# A lower bound on the energy of every unrestricted Hartree–Fock determinant with a given spin projection: 3 electrons in 3 orbitals of the thioformyl radical

The thioformyl radical (CHS, SMILES [CH]=S). Bond lengths in Å: C–S 1.56; C–H 1.08. We keep 3 electrons in 3 localized ROHF/6-31G* orbitals of the doublet, and freeze the other 20. Filled in the mean field: 1 = σ(C–H). Half filled: 2 = π*(C–S). Empty: 3 = σ*(C–H).

H = Σ h_pq E_pq + ½ Σ (pq|rs) (E_pq E_rs − δ_qr E_ps), where E_pq = a†_p↑ a_q↑ + a†_p↓ a_q↓. It is defined by these rounded integrals, in units of 10 millihartree, with h_pq = h_qp and (pq|rs) = (qp|rs) = (rs|pq). Any others are zero.
h11 = −190, h22 = −121, h33 = −92, h12 = −1, h13 = −11, h23 = −6
(11|11) = 70, (11|22) = 43, (11|33) = 64, (22|22) = 48, (22|33) = 42, (33|33) = 64
(12|12) = 5, (13|13) = 15, (23|23) = 4
(11|12) = −3, (11|13) = 3, (11|23) = 5, (22|12) = 4, (22|13) = 8, (22|23) = −1, (33|12) = −4, (33|23) = 4
(12|13) = 3, (13|23) = −4

Proved bounds are rounded outwards, and the gaps between them come from the printed numbers. Means, estimates and other approximate numbers below are rounded one at a time, so a list of them can miss its exact total in the last digit, and one that shows as zero may just be small.

Let E be the lowest energy of any single determinant with two up and one down electron, whose orbitals are real combinations of these and may differ between the spins. A self-consistent field calculation finds only a stationary point. The aim is to prove how far below it the global minimum can be.

## The energy as a quadratic polynomial

A determinant is described by a density matrix γ for each spin, which is symmetric, has γ² = γ, and has the number of electrons as its trace. The mean-field determinant |2↑0⟩ has the energy −350. If δ↑ and δ↓ are the changes in γ from it, and δ is their sum, the energy changes by exactly
Σ_σ tr F_σ δ_σ + ½ Σ (pq|rs) δ_pq δ_rs − ½ Σ_σ Σ (pr|qs) δ_σpq δ_σrs.
Its Fock matrix F_σpq = h_pq + Σ (pq|rs)(γ↑ + γ↓)_rs − Σ (pr|qs) γ_σrs is
for spin up: F11 = −82, F22 = −40, F33 = 59, F12 = −4, F23 = 1
for spin down: F11 = −77, F22 = 8, F33 = 63
The exchange term makes this polynomial non-convex. But we may add Σ_σ tr Λ_σ (γ_σ² − γ_σ) for any symmetric matrices Λ, as that is zero for every determinant. It adds tr Λ δ² to the quadratic part. If that makes it positive definite, completing the square gives a lower bound. We settle for the first such bound that comes within 2 millihartree of our upper bound, if one does.

## The natural multipliers

To cancel the linear terms among the filled orbitals and among the empty ones, take Λ = γ (μ − F) γ + (1 − γ)(F − μ)(1 − γ), where μ is free because the trace of δ_σ is zero. That leaves only the elements of F between filled and empty orbitals, which vanish at a stationary point. Choose μ to make the quadratic part as positive as possible:
for spin up, μ = 20: Λ11 = 102, Λ22 = 60, Λ33 = 39, Λ12 = 4
for spin down, μ = −35: Λ11 = 42, Λ22 = 43, Λ33 = 98

Two kinds of change are most likely to make the quadratic part negative, because they move the two spins oppositely and so cost no Coulomb energy. Let Δ = F_aa − F_ii, averaged over the spins that move. Rotating a filled orbital i towards an empty one a, with δ↑_ia = −δ↓_ia = x, gives 2x² (Δ − (ii|aa) − (ia|ia)). Moving occupation, with δ↑_aa = −δ↑_ii = −δ↓_aa = δ↓_ii = x, gives 2x² (Δ − ½ (ii|ii) − ½ (aa|aa) + (ia|ia)). When only one spin can move, either kind gives x² (Δ − (ii|aa) + (ia|ia)).

| i → a | Δ | bracket for rotating | bracket for moving occupation |
| --- | --- | --- | --- |
| 1 → 2, down only | 85 | 47 | 47 |
| 1 → 3 | 140.5 | 61.5 | 88.5 |
| 2 → 3, up only | 99 | 61 | 61 |

An exact Cholesky factorization shows that the quadratic part is positive definite on traceless δ↑ and δ↓. Its lowest eigenvalue, for tr δ↑² + tr δ↓² = 1, is about 18. Completing the square on the linear terms that remain puts the polynomial's minimum at most 0.02 below −350, so E ≥ −350.02.

Going downhill numerically from 40 random starts gets only about 0.017 below the mean field, so we keep the mean-field determinant.

## What correlation adds

Let E′ be the lowest energy of any state of 3 electrons.

H is small enough to diagonalize numerically, so we use the ground state and its energy to choose a short trial state, allowing up to six configurations and 20 determinants in all. For an upper bound, mix these configurations, where |2↑0⟩ means a†_1↑ a†_1↓ a†_2↑ acting on the vacuum, and so on:
φ1 = |2↑0⟩
φ2 = |0↑2⟩
φ3 = |↑02⟩
The determinant |2↑0⟩ has the energy −2·190 − 121 + 70 + 2·43 − 5 = −350. By the Slater–Condon rules, the lower triangle of ⟨φi|H + 350|φj⟩ is
φ1: 0
φ2: 15, 189
φ3: 4, −5, 153
Take ψ′ = 50 φ1 − 4 φ2 − φ3. Then ⟨ψ′|H + 350|ψ′⟩ = −3263 and ⟨ψ′|ψ′⟩ = 2517, so E′ ≤ −350 − 3263/2517 ≤ −351.29.

So no such determinant comes within 1.27 of the true energy.

## Result

So −350.02 ≤ E ≤ −350.00 is proved for this Hamiltonian. No such determinant is more than 0.02 below the mean-field one.

# The same method for 3 electrons in 3 orbitals of the thioformyl radical with its C–H bond stretched to 1.60 Å

The thioformyl radical (CHS, SMILES [CH]=S), with its C–H bond stretched from 1.08 to 1.60 Å. Bond lengths in Å: C–S 1.56. We keep 3 electrons in 3 localized ROHF/6-31G* orbitals of the doublet, and freeze the other 20. Filled in the mean field: 1 = σ(C–H). Half filled: 2 = σ*(S–C–H). Empty: 3 = σ*(C–H).

H = Σ h_pq E_pq + ½ Σ (pq|rs) (E_pq E_rs − δ_qr E_ps), where E_pq = a†_p↑ a_q↑ + a†_p↓ a_q↓. It is defined by these rounded integrals, in units of 10 millihartree, with h_pq = h_qp and (pq|rs) = (qp|rs) = (rs|pq). Any others are zero.
h11 = −157, h22 = −112, h33 = −102, h12 = 7, h13 = −12, h23 = 4
(11|11) = 56, (11|22) = 42, (11|33) = 50, (22|22) = 42, (22|33) = 40, (33|33) = 52
(12|12) = 8, (13|13) = 11, (23|23) = 8
(11|12) = −1, (11|13) = 6, (11|23) = −5, (22|12) = −6, (22|13) = 3, (22|23) = 2, (33|12) = 2, (33|13) = 3, (33|23) = −4
(12|13) = −5, (12|23) = −5, (13|23) = 5

Let E be the lowest energy of any single determinant with two up and one down electron, whose orbitals are real combinations of these and may differ between the spins.

## The energy as a quadratic polynomial

The mean-field determinant |2↑0⟩ has the energy −294.
Its Fock matrix F_σpq = h_pq + Σ (pq|rs)(γ↑ + γ↓)_rs − Σ (pr|qs) γ_σrs is
for spin up: F11 = −67, F22 = −36, F33 = 19, F12 = 6, F13 = 2, F23 = −1
for spin down: F11 = −59, F22 = 6, F33 = 27, F13 = −3, F23 = 1

## The natural multipliers

Choose μ to make the quadratic part as positive as possible:
for spin up, μ = 7: Λ11 = 74, Λ22 = 43, Λ33 = 12, Λ12 = −6
for spin down, μ = −57: Λ11 = 2, Λ22 = 63, Λ33 = 84, Λ23 = 1

| i → a | Δ | bracket for rotating | bracket for moving occupation |
| --- | --- | --- | --- |
| 1 → 2, down only | 65 | 31 | 31 |
| 1 → 3 | 86 | 25 | 43 |
| 2 → 3, up only | 55 | 23 | 23 |

An exact Cholesky factorization shows that the quadratic part is positive definite on traceless δ↑ and δ↓. Its lowest eigenvalue, for tr δ↑² + tr δ↓² = 1, is about 2.9. Completing the square on the linear terms that remain puts the polynomial's minimum at most 0.81 below −294, so E ≥ −294.81.

## A lower determinant

Going downhill numerically from 40 random starts, and keeping the lowest result, leads to these orbitals, as unnormalized combinations of orbitals 1 to 3:
for spin up: (1, 0, −0.1) and (0, 1, −0.03)
for spin down: (1, −0.04, 0.11)
Its occupations are about (1.98, 1.00, 0.02), and its mean of S² is about 0.79. Evaluating its energy exactly gives E ≤ −294.53, which is about 0.53 below the mean field.

Its Fock matrix, which the working uses unrounded, has these elements, apart from any that round to zero:
for spin up: F11 = −65.3, F22 = −36.5, F33 = 19.1, F12 = 4.7, F13 = 8.5, F23 = 1.1
for spin down: F11 = −59.4, F22 = 7, F33 = 26.4, F12 = 2.6, F13 = −9.7, F23 = 0.4

Use the same rule for Λ, about this determinant. Choose μ to make the quadratic part as positive as possible, and round:
for spin up, μ = 2: Λ11 = 67.6, Λ22 = 38.5, Λ33 = 18.5, Λ12 = −4.6, Λ13 = −4.8, Λ23 = −0.2
for spin down, μ = −35: Λ11 = 26.1, Λ22 = 42, Λ33 = 62.1, Λ12 = 0.6, Λ13 = −4, Λ23 = 0.1

An exact Cholesky factorization shows that the quadratic part is positive definite on traceless δ↑ and δ↓. Its lowest eigenvalue, for tr δ↑² + tr δ↓² = 1, is about 4.4. Completing the square on the linear terms that remain puts the polynomial's minimum at most 0.01 below −294.53, so E ≥ −294.54.

## What correlation adds

Let E′ be the lowest energy of any state of 3 electrons.

H is small enough to diagonalize numerically, so we use the ground state and its energy to choose a short trial state, allowing up to six configurations and 20 determinants in all. For an upper bound, mix these configurations, where |2↑0⟩ means a†_1↑ a†_1↓ a†_2↑ acting on the vacuum, and so on:
φ1 = |2↑0⟩
φ2 = |0↑2⟩
φ3 = |↑↑↓⟩ − 2|↑↓↑⟩ + |↓↑↑⟩
φ4 = |↑02⟩
φ5 = |02↑⟩
The determinant |2↑0⟩ has the energy −2·157 − 112 + 56 + 2·42 − 8 = −294. By the Slater–Condon rules, the lower triangle of ⟨φi|H + 294|φj⟩ is
φ1: 0
φ2: 11, 102
φ3: 15, −15, 312
φ4: −5, 6, −15, 74
φ5: 5, −2, 6, 5, 82
Take ψ′ = 50 φ1 − 6 φ2 − 2 φ3 + 3 φ4 − 3 φ5. Then ⟨ψ′|H + 294|ψ′⟩ = −6762 and ⟨ψ′|ψ′⟩ = 2578, so E′ ≤ −294 − 6762/2578 ≤ −296.62.

So no such determinant comes within 2.08 of the true energy.

## Result

So −294.54 ≤ E ≤ −294.53 is proved for this Hamiltonian. No such determinant is more than 0.01 below the one that was found.

# The same method for 3 electrons in 3 orbitals of the thioformyl radical with its C–H bond stretched to 2.25 Å

The thioformyl radical (CHS, SMILES [CH]=S), with its C–H bond stretched from 1.08 to 2.25 Å. Bond lengths in Å: C–S 1.56. We keep 3 electrons in 3 localized ROHF/6-31G* orbitals of the doublet, and freeze the other 20. Filled in the mean field: 1 = sp(C). Half filled: 2 = s(H). Empty: 3 = π*(C–S).

H = Σ h_pq E_pq + ½ Σ (pq|rs) (E_pq E_rs − δ_qr E_ps), where E_pq = a†_p↑ a_q↑ + a†_p↓ a_q↓. It is defined by these rounded integrals, in units of 10 millihartree, with h_pq = h_qp and (pq|rs) = (qp|rs) = (rs|pq). Any others are zero.
h11 = −148, h22 = −99, h33 = −101, h12 = 1, h13 = 4, h23 = 3
(11|11) = 64, (11|22) = 27, (11|33) = 49, (22|22) = 61, (22|33) = 23, (33|33) = 50
(12|12) = 2, (13|13) = 7, (23|23) = 1
(11|12) = −5, (11|13) = −1, (11|23) = −2, (22|12) = 5, (22|13) = −2, (22|23) = 6, (33|12) = −4, (33|13) = −1, (33|23) = −2
(12|13) = −1, (12|23) = 1, (13|23) = −1

Let E be the lowest energy of any single determinant with two up and one down electron, whose orbitals are real combinations of these and may differ between the spins.

## The energy as a quadratic polynomial

The mean-field determinant |2↑0⟩ has the energy −279.
Its Fock matrix F_σpq = h_pq + Σ (pq|rs)(γ↑ + γ↓)_rs − Σ (pr|qs) γ_σrs is
for spin up: F11 = −59, F22 = −47, F33 = 12, F12 = −4
for spin down: F11 = −57, F22 = 14, F33 = 13, F12 = 1, F13 = 1, F23 = 6

## The natural multipliers

Choose μ to make the quadratic part as positive as possible:
for spin up, μ = −7: Λ11 = 52, Λ22 = 40, Λ33 = 19, Λ12 = 4
for spin down, μ = −32: Λ11 = 25, Λ22 = 46, Λ33 = 45, Λ23 = 6

| i → a | Δ | bracket for rotating | bracket for moving occupation |
| --- | --- | --- | --- |
| 1 → 2, down only | 71 | 46 | 46 |
| 1 → 3 | 70.5 | 14.5 | 20.5 |
| 2 → 3, up only | 59 | 37 | 37 |

An exact Cholesky factorization shows that the quadratic part is positive definite on traceless δ↑ and δ↓. Its lowest eigenvalue, for tr δ↑² + tr δ↓² = 1, is about 4.3. Completing the square on the linear terms that remain puts the polynomial's minimum at most 0.07 below −279, so E ≥ −279.07.

Going downhill numerically from 40 random starts gets only about 0.057 below the mean field, so we keep the mean-field determinant.

## What correlation adds

Let E′ be the lowest energy of any state of 3 electrons.

H is small enough to diagonalize numerically, so we use the ground state and its energy to choose a short trial state, allowing up to six configurations and 20 determinants in all. For an upper bound, mix these configurations, where |2↑0⟩ means a†_1↑ a†_1↓ a†_2↑ acting on the vacuum, and so on:
φ1 = |2↑0⟩
φ2 = |0↑2⟩
φ3 = |↑↑↓⟩ − |↑↓↑⟩
The determinant |2↑0⟩ has the energy −2·148 − 99 + 64 + 2·27 − 2 = −279. By the Slater–Condon rules, the lower triangle of ⟨φi|H + 279|φj⟩ is
φ1: 0
φ2: 7, 73
φ3: −2, 1, 53
Take ψ′ = 20 φ1 − 2 φ2 + φ3. Then ⟨ψ′|H + 279|ψ′⟩ = −299 and ⟨ψ′|ψ′⟩ = 406, so E′ ≤ −279 − 299/406 ≤ −279.73.

So no such determinant comes within 0.66 of the true energy.

## Result

So −279.07 ≤ E ≤ −279.00 is proved for this Hamiltonian. No such determinant is more than 0.07 below the mean-field one.

# The same method for 4 electrons in 4 orbitals of NiCH₃⁺ with its Ni–C bond stretched to 2.10 Å

NiCH₃⁺, with its Ni–C bond stretched from 1.85 to 2.10 Å. Its heavy atoms lie along y. We keep 4 electrons in 4 localized ROHF/def2-SVP orbitals of the triplet, and freeze the other 32. Filled in the mean field: 1 = σ(Ni–C). Half filled: 2 = dxz(Ni), 3 = d(Ni). Empty: 4 = σ*(Ni–C).

H = Σ h_pq E_pq + ½ Σ (pq|rs) (E_pq E_rs − δ_qr E_ps), where E_pq = a†_p↑ a_q↑ + a†_p↓ a_q↓. It is defined by these rounded integrals, in units of 5 millihartree, with h_pq = h_qp and (pq|rs) = (qp|rs) = (rs|pq). Any others are zero.
h11 = −374, h22 = −540, h33 = −533, h44 = −281, h13 = 43, h14 = −5, h34 = 13
(11|11) = 91, (11|22) = 76, (11|33) = 78, (11|44) = 70, (22|22) = 209, (22|33) = 186, (22|44) = 68, (33|33) = 199, (33|44) = 68, (44|44) = 63
(12|12) = 1, (13|13) = 4, (14|14) = 19, (23|23) = 9, (24|24) = 1, (34|34) = 2
(11|13) = −2, (11|14) = −18, (11|34) = −4, (22|13) = −19, (22|14) = 13, (22|34) = −10, (33|13) = −21, (33|14) = 12, (33|34) = −11, (44|13) = −2, (44|14) = −10, (44|34) = −3
(12|23) = −1, (12|24) = 1, (13|14) = −3, (13|34) = 2, (14|34) = 1, (23|24) = −1

Let E be the lowest energy of any single determinant with three up and one down electron, whose orbitals are real combinations of these and may differ between the spins.

## The energy as a quadratic polynomial

The mean-field determinant |2↑↑0⟩ has the energy −1250.
Its Fock matrix F_σpq = h_pq + Σ (pq|rs)(γ↑ + γ↓)_rs − Σ (pr|qs) γ_σrs is
for spin up: F11 = −134, F22 = −212, F33 = −204, F44 = −27, F13 = 23, F14 = −1, F34 = −1
for spin down: F11 = −129, F22 = 6, F33 = 4, F44 = −24, F13 = 1, F14 = 2, F34 = −13

## The natural multipliers

Choose μ to make the quadratic part as positive as possible:
for spin up, μ = −47: Λ11 = 87, Λ22 = 165, Λ33 = 157, Λ44 = 20, Λ13 = −23
for spin down, μ = −84: Λ11 = 45, Λ22 = 90, Λ33 = 88, Λ44 = 60, Λ34 = −13

| i → a | Δ | bracket for rotating | bracket for moving occupation |
| --- | --- | --- | --- |
| 1 → 2, down only | 135 | 60 | 60 |
| 1 → 3, down only | 133 | 59 | 59 |
| 1 → 4 | 106 | 17 | 48 |
| 2 → 4, up only | 185 | 118 | 118 |
| 3 → 4, up only | 177 | 111 | 111 |

Here the quadratic part isn't positive. Its lowest eigenvalue, for tr δ↑² + tr δ↓² = 1, is about −4.5. For example, with the nonzero elements
δ↑22 = 1, δ↑33 = 1, δ↑44 = −2, δ↑14 = 1, δ↓11 = 1, δ↓22 = −1, δ↓33 = −1, δ↓44 = 1, δ↓14 = −1
it is −16. Either there is a lower determinant, or these multipliers are too weak to show that there isn't.

## A lower determinant

Going downhill numerically from 40 random starts, and keeping the lowest result, leads to these orbitals, as unnormalized combinations of orbitals 1 to 4:
for spin up: (1, 0, 0, 0.1), (0, 1, 0, 0) and (0, 0, 1, 0.03)
for spin down: (1, 0, −0.03, −0.11)
Its occupations are about (1.98, 1.00, 1.00, 0.02), and its mean of S² is about 2.04. Evaluating its energy exactly gives E ≤ −1250.38, which is about 0.38 below the mean field.

Its Fock matrix, which the working uses unrounded, has these elements, apart from any that round to zero:
for spin up: F11 = −129.8, F22 = −212, F33 = −203.5, F44 = −25.4, F13 = 23.4, F14 = −9.8, F34 = −2.9
for spin down: F11 = −132.3, F22 = 6.3, F33 = 3.3, F44 = −26.6, F13 = 2.5, F14 = 11.4, F34 = −12.9

With the same rule for Λ about this determinant, the best choice is μ = −55 for spin up and μ = −82 for spin down.

The quadratic part's lowest eigenvalue is then about −5.1, which isn't enough.

## Using the limits on the occupations

So far nothing says directly that each occupation lies between 0 and 1. The term (pp|pp) δ↑_pp δ↓_pp can then be negative even for a filled or an empty orbital, by taking one spin's occupation outside that range. But γ↑_pp γ↓_pp and (1 − γ↑_pp)(1 − γ↓_pp) are nonnegative, so we may subtract multiples of them, which cancels part of that term. Tuning for the most positive quadratic part, with a penalty on large multiples, and then rounding, subtract
84(1 − γ↑11)(1 − γ↓11) + 7 γ↑44 γ↓44

Use the same rule for Λ. Choose μ to make the quadratic part as positive as possible, and round:
for spin up, μ = −88: Λ11 = 43.1, Λ22 = 124, Λ33 = 115.6, Λ44 = 63.4, Λ13 = −23, Λ14 = −2.8, Λ34 = −0.7
for spin down, μ = −90: Λ11 = 43.9, Λ22 = 96.3, Λ33 = 93.4, Λ44 = 64.4, Λ13 = 0.1, Λ14 = 1.9, Λ34 = −12.6

An exact Cholesky factorization shows that the quadratic part is positive definite on traceless δ↑ and δ↓. Its lowest eigenvalue, for tr δ↑² + tr δ↓² = 1, is about 0.035. Completing the square on the linear terms that remain puts the polynomial's minimum at most 2.28 below −1250.38, so E ≥ −1252.66.

## Tuning all the multipliers

Large enough multipliers always make the quadratic part positive, but they leave a linear term, and completing the square then costs something. Tuning all the multipliers numerically for the best bound, with a safety margin so that the quadratic part stays positive when they are rounded, gives
for spin up: Λ11 = 42.1, Λ22 = 123.3, Λ33 = 114.9, Λ44 = 63.4, Λ13 = −23, Λ14 = −7, Λ34 = −0.8
for spin down: Λ11 = 43, Λ22 = 96.4, Λ33 = 93.6, Λ44 = 64.5, Λ13 = −0.2, Λ14 = 1.9, Λ34 = −12.6
and, in place of any earlier ones, the nonnegative products to subtract are 77.2(1 − γ↑11)(1 − γ↓11).

An exact Cholesky factorization shows that the quadratic part is positive definite on traceless δ↑ and δ↓. Its lowest eigenvalue, for tr δ↑² + tr δ↓² = 1, is about 0.36. Completing the square on the linear terms that remain puts the polynomial's minimum at most 0.02 below −1250.38, so E ≥ −1250.40. That gap includes the value of the subtracted products in this determinant, which is about 0.0098.

## What correlation adds

Let E′ be the lowest energy of any state of 4 electrons.

H is small enough to diagonalize numerically, so we use the ground state and its energy to choose a short trial state, allowing up to six configurations and 20 determinants in all. For an upper bound, mix these configurations, where |2↑↑0⟩ means a†_1↑ a†_1↓ a†_2↑ a†_3↑ acting on the vacuum, and so on:
φ1 = |2↑↑0⟩
φ2 = |0↑↑2⟩
φ3 = |↑↑↑↓⟩ − |↑↑↓↑⟩ − |↑↓↑↑⟩ + |↓↑↑↑⟩
The determinant |2↑↑0⟩ has the energy −2·374 − 540 − 533 + 91 + 2·76 + 2·78 + 186 − 1 − 4 − 9 = −1250. By the Slater–Condon rules, the lower triangle of ⟨φi|H + 1250|φj⟩ is
φ1: 0
φ2: 19, 124
φ3: 6, −6, 160
Take ψ′ = 20 φ1 − 3 φ2 − φ3. Then ⟨ψ′|H + 1250|ψ′⟩ = −1280 and ⟨ψ′|ψ′⟩ = 413, so E′ ≤ −1250 − 1280/413 ≤ −1253.09.

So no such determinant comes within 2.69 of the true energy.

## Result

So −1250.40 ≤ E ≤ −1250.38 is proved for this Hamiltonian. No such determinant is more than 0.02 below the one that was found.

# The same method for 4 electrons in 4 orbitals of NiCH₃⁺ with its Ni–C bond stretched to 2.80 Å

NiCH₃⁺, with its Ni–C bond stretched from 1.85 to 2.80 Å. Its heavy atoms lie along y. We keep 4 electrons in 4 localized ROHF/def2-SVP orbitals of the triplet, and freeze the other 32. Filled in the mean field: 1 = σ(Ni–C). Half filled: 2 = dxz(Ni), 3 = d(Ni). Empty: 4 = σ*(Ni–C).

H = Σ h_pq E_pq + ½ Σ (pq|rs) (E_pq E_rs − δ_qr E_ps), where E_pq = a†_p↑ a_q↑ + a†_p↓ a_q↓. It is defined by these rounded integrals, in units of 5 millihartree, with h_pq = h_qp and (pq|rs) = (qp|rs) = (rs|pq). Any others are zero.
h11 = −306, h22 = −523, h33 = −522, h44 = −248, h13 = 19, h14 = −26, h34 = 5
(11|11) = 66, (11|22) = 67, (11|33) = 68, (11|44) = 64, (22|22) = 209, (22|33) = 190, (22|44) = 55, (33|33) = 208, (33|44) = 56, (44|44) = 75
(12|12) = 1, (13|13) = 1, (14|14) = 21, (23|23) = 9, (24|24) = 1, (34|34) = 1
(11|13) = −2, (11|14) = −8, (11|34) = −1, (22|13) = −8, (22|14) = 18, (22|34) = −4, (33|13) = −9, (33|14) = 17, (33|34) = −4, (44|14) = −19, (44|34) = −1
(12|24) = 1, (13|14) = −1, (13|34) = 1, (14|34) = 1

Let E be the lowest energy of any single determinant with three up and one down electron, whose orbitals are real combinations of these and may differ between the spins.

## The energy as a quadratic polynomial

The mean-field determinant |2↑↑0⟩ has the energy −1142.
Its Fock matrix F_σpq = h_pq + Σ (pq|rs)(γ↑ + γ↓)_rs − Σ (pr|qs) γ_σrs is
for spin up: F11 = −107, F22 = −209, F33 = −206, F44 = −32, F13 = 9, F14 = −1
for spin down: F11 = −105, F22 = 9, F33 = 11, F44 = −30, F14 = 1, F34 = −4

## The natural multipliers

Choose μ to make the quadratic part as positive as possible:
for spin up, μ = −67: Λ11 = 40, Λ22 = 142, Λ33 = 139, Λ44 = 35, Λ13 = −9
for spin down, μ = −93: Λ11 = 12, Λ22 = 102, Λ33 = 104, Λ44 = 63, Λ34 = −4

| i → a | Δ | bracket for rotating | bracket for moving occupation |
| --- | --- | --- | --- |
| 1 → 2, down only | 114 | 48 | 48 |
| 1 → 3, down only | 116 | 49 | 49 |
| 1 → 4 | 75 | −10 | 25.5 |
| 2 → 4, up only | 177 | 123 | 123 |
| 3 → 4, up only | 174 | 119 | 119 |

Here the quadratic part isn't positive. Its lowest eigenvalue, for tr δ↑² + tr δ↓² = 1, is about −14. For example, with the nonzero elements
δ↑14 = −1, δ↓14 = 1
it is −20. Either there is a lower determinant, or these multipliers are too weak to show that there isn't.

## A lower determinant

Going downhill numerically from 40 random starts, and keeping the lowest result, leads to these orbitals, as unnormalized combinations of orbitals 1 to 4:
for spin up: (1, 0, 0, 0.37), (0, 1, 0, 0) and (0, 0, 1, 0.03)
for spin down: (1, 0, −0.01, −0.42)
Its occupations are about (1.73, 1.00, 1.00, 0.27), and its mean of S² is about 2.47. Evaluating its energy exactly gives E ≤ −1144.46, which is about 2.46 below the mean field.

Its Fock matrix, which the working uses unrounded, has these elements, apart from any that round to zero:
for spin up: F11 = −96.4, F22 = −214.1, F33 = −210.8, F44 = −22, F13 = 10.1, F14 = −31.6, F34 = −1.7
for spin down: F11 = −104, F22 = 5.3, F33 = 7.2, F44 = −47.5, F14 = 28.7, F34 = −3.7

With the same rule for Λ about this determinant, the best choice is μ = −82 for spin up and μ = −80 for spin down.

The quadratic part's lowest eigenvalue is then about −7.0, which isn't enough.

## Using the limits on the occupations

Tuning for the most positive quadratic part, with a penalty on large multiples, and then rounding, subtract
41(1 − γ↑11)(1 − γ↓11) + 48 γ↑44 γ↓44

With the same rule for Λ about this determinant, the best choice is μ = −88 for spin up and μ = −85 for spin down.

The quadratic part's lowest eigenvalue is then about −3.0, which isn't enough.

## Tuning all the multipliers

Tuning all the multipliers numerically for the best bound, with a safety margin so that the quadratic part stays positive when they are rounded, gives
for spin up: Λ11 = 48.8, Λ22 = 129.3, Λ33 = 127.2, Λ44 = 45.2, Λ13 = −8.7, Λ14 = −23.4, Λ34 = 0.6
for spin down: Λ11 = 30.9, Λ22 = 93.6, Λ33 = 95.2, Λ44 = 53.5, Λ13 = −0.9, Λ14 = −5.2, Λ34 = −4.2
and, in place of any earlier ones, the nonnegative products to subtract are 7.3(1 − γ↑11)(1 − γ↓11) + 8.3 γ↑44 γ↓44.

An exact Cholesky factorization shows that the quadratic part is positive definite on traceless δ↑ and δ↓. Its lowest eigenvalue, for tr δ↑² + tr δ↓² = 1, is about 0.30. Completing the square on the linear terms that remain puts the polynomial's minimum at most 0.9 below −1144.46, so E ≥ −1145.36.

That leaves room for a lower determinant, so we try 260 more random starts, but they do no better than the first 40.

## What correlation adds

Let E′ be the lowest energy of any state of 4 electrons.

H is small enough to diagonalize numerically, so we use the ground state and its energy to choose a short trial state, allowing up to six configurations and 20 determinants in all. For an upper bound, mix these configurations, where |2↑↑0⟩ means a†_1↑ a†_1↓ a†_2↑ a†_3↑ acting on the vacuum, and so on:
φ1 = |2↑↑0⟩
φ2 = |0↑↑2⟩
φ3 = 2|↑↑↑↓⟩ − |↑↑↓↑⟩ − |↑↓↑↑⟩
The determinant |2↑↑0⟩ has the energy −2·306 − 523 − 522 + 66 + 2·67 + 2·68 + 190 − 1 − 1 − 9 = −1142. By the Slater–Condon rules, the lower triangle of ⟨φi|H + 1142|φj⟩ is
φ1: 0
φ2: 21, 77
φ3: 4, −26, 158
Take ψ′ = 20 φ1 − 5 φ2 − φ3. Then ⟨ψ′|H + 1142|ψ′⟩ = −2537 and ⟨ψ′|ψ′⟩ = 431, so E′ ≤ −1142 − 2537/431 ≤ −1147.88.

So no such determinant comes within 2.52 of the true energy.

## Result

So −1145.36 ≤ E ≤ −1144.46 is proved for this Hamiltonian. No such determinant is more than 0.90 below the one that was found.

# The same method for 4 electrons in 4 orbitals of NiCH₃⁺ with its Ni–C bond stretched to 3.95 Å

NiCH₃⁺, with its Ni–C bond stretched from 1.85 to 3.95 Å. Its heavy atoms lie along y. We keep 4 electrons in 4 localized ROHF/def2-SVP orbitals of the triplet, and freeze the other 32. Filled in the mean field: 1 = d(Ni). Half filled: 2 = dxz(Ni), 3 = sp(C). Empty: 4 = s(Ni).

H = Σ h_pq E_pq + ½ Σ (pq|rs) (E_pq E_rs − δ_qr E_ps), where E_pq = a†_p↑ a_q↑ + a†_p↓ a_q↓. It is defined by these rounded integrals, in units of 5 millihartree, with h_pq = h_qp and (pq|rs) = (qp|rs) = (rs|pq). Any others are zero.
h11 = −534, h22 = −537, h33 = −203, h44 = −291, h13 = −3, h14 = 4, h34 = −10
(11|11) = 193, (11|22) = 178, (11|33) = 30, (11|44) = 75, (22|22) = 198, (22|33) = 30, (22|44) = 75, (33|33) = 112, (33|44) = 30, (44|44) = 57
(12|12) = 9, (14|14) = 2, (24|24) = 1, (34|34) = 1
(11|13) = 2, (11|14) = −2, (11|34) = 4, (22|13) = 2, (22|14) = −1, (22|34) = 4, (33|13) = −1, (33|34) = −8, (44|34) = 2

Let E be the lowest energy of any single determinant with three up and one down electron, whose orbitals are real combinations of these and may differ between the spins.

## The energy as a quadratic polynomial

The mean-field determinant |2↑↑0⟩ has the energy −1178.
Its Fock matrix F_σpq = h_pq + Σ (pq|rs)(γ↑ + γ↓)_rs − Σ (pr|qs) γ_σrs is
for spin up: F11 = −142, F22 = −160, F33 = −113, F44 = −40, F13 = 1, F14 = 1, F34 = 2
for spin down: F11 = −133, F22 = 38, F33 = −1, F44 = −38, F14 = 1, F34 = −6

## The natural multipliers

Choose μ to make the quadratic part as positive as possible:
for spin up, μ = −57: Λ11 = 85, Λ22 = 103, Λ33 = 56, Λ44 = 17, Λ13 = −1
for spin down, μ = −55: Λ11 = 78, Λ22 = 93, Λ33 = 54, Λ44 = 17, Λ34 = −6

| i → a | Δ | bracket for rotating | bracket for moving occupation |
| --- | --- | --- | --- |
| 1 → 2, down only | 171 | 2 | 2 |
| 1 → 3, down only | 132 | 102 | 102 |
| 1 → 4 | 98.5 | 21.5 | −24.5 |
| 2 → 4, up only | 120 | 46 | 46 |
| 3 → 4, up only | 73 | 44 | 44 |

Here the quadratic part isn't positive. Its lowest eigenvalue, for tr δ↑² + tr δ↓² = 1, is about −13. For example, with the nonzero elements
δ↑11 = −1, δ↑22 = −1, δ↑33 = −1, δ↑44 = 3, δ↓11 = 1, δ↓22 = 1, δ↓33 = 1, δ↓44 = −3
it is −235. Either there is a lower determinant, or these multipliers are too weak to show that there isn't.

Going downhill numerically from 40 random starts finds nothing that is even a millihartree lower.

## Using the limits on the occupations

Tuning for the most positive quadratic part, with a penalty on large multiples, and then rounding, subtract
14(1 − γ↑11)(1 − γ↓11) + 40 γ↑44 γ↓44

With the same rule for Λ about this determinant, the best choice is μ = −41 for spin up and μ = −56 for spin down.

The quadratic part's lowest eigenvalue is then about −2.1, which isn't enough.

## Tuning all the multipliers

Tuning all the multipliers numerically for the best bound, with a safety margin so that the quadratic part stays positive when they are rounded, gives
for spin up: Λ11 = 106, Λ22 = 110.2, Λ33 = 61.6, Λ44 = 6.4, Λ13 = −1, Λ14 = −2.6, Λ34 = −2.6
for spin down: Λ11 = 85.7, Λ22 = 91, Λ33 = 57.7, Λ44 = 14.9, Λ13 = 1.3, Λ14 = 0.5, Λ34 = −4.6
and, in place of any earlier ones, the nonnegative products to subtract are 7(1 − γ↑11)(1 − γ↓11) + 40.6 γ↑44 γ↓44.

An exact Cholesky factorization shows that the quadratic part is positive definite on traceless δ↑ and δ↓. Its lowest eigenvalue, for tr δ↑² + tr δ↓² = 1, is about 0.30. Completing the square on the linear terms that remain puts the polynomial's minimum at most 1.7 below −1178, so E ≥ −1179.70.

That leaves room for a lower determinant, so we try 260 more random starts, but they do no better than the first 40.

## Result

So −1179.70 ≤ E ≤ −1178.00 is proved for this Hamiltonian. No such determinant is more than 1.70 below the mean-field one.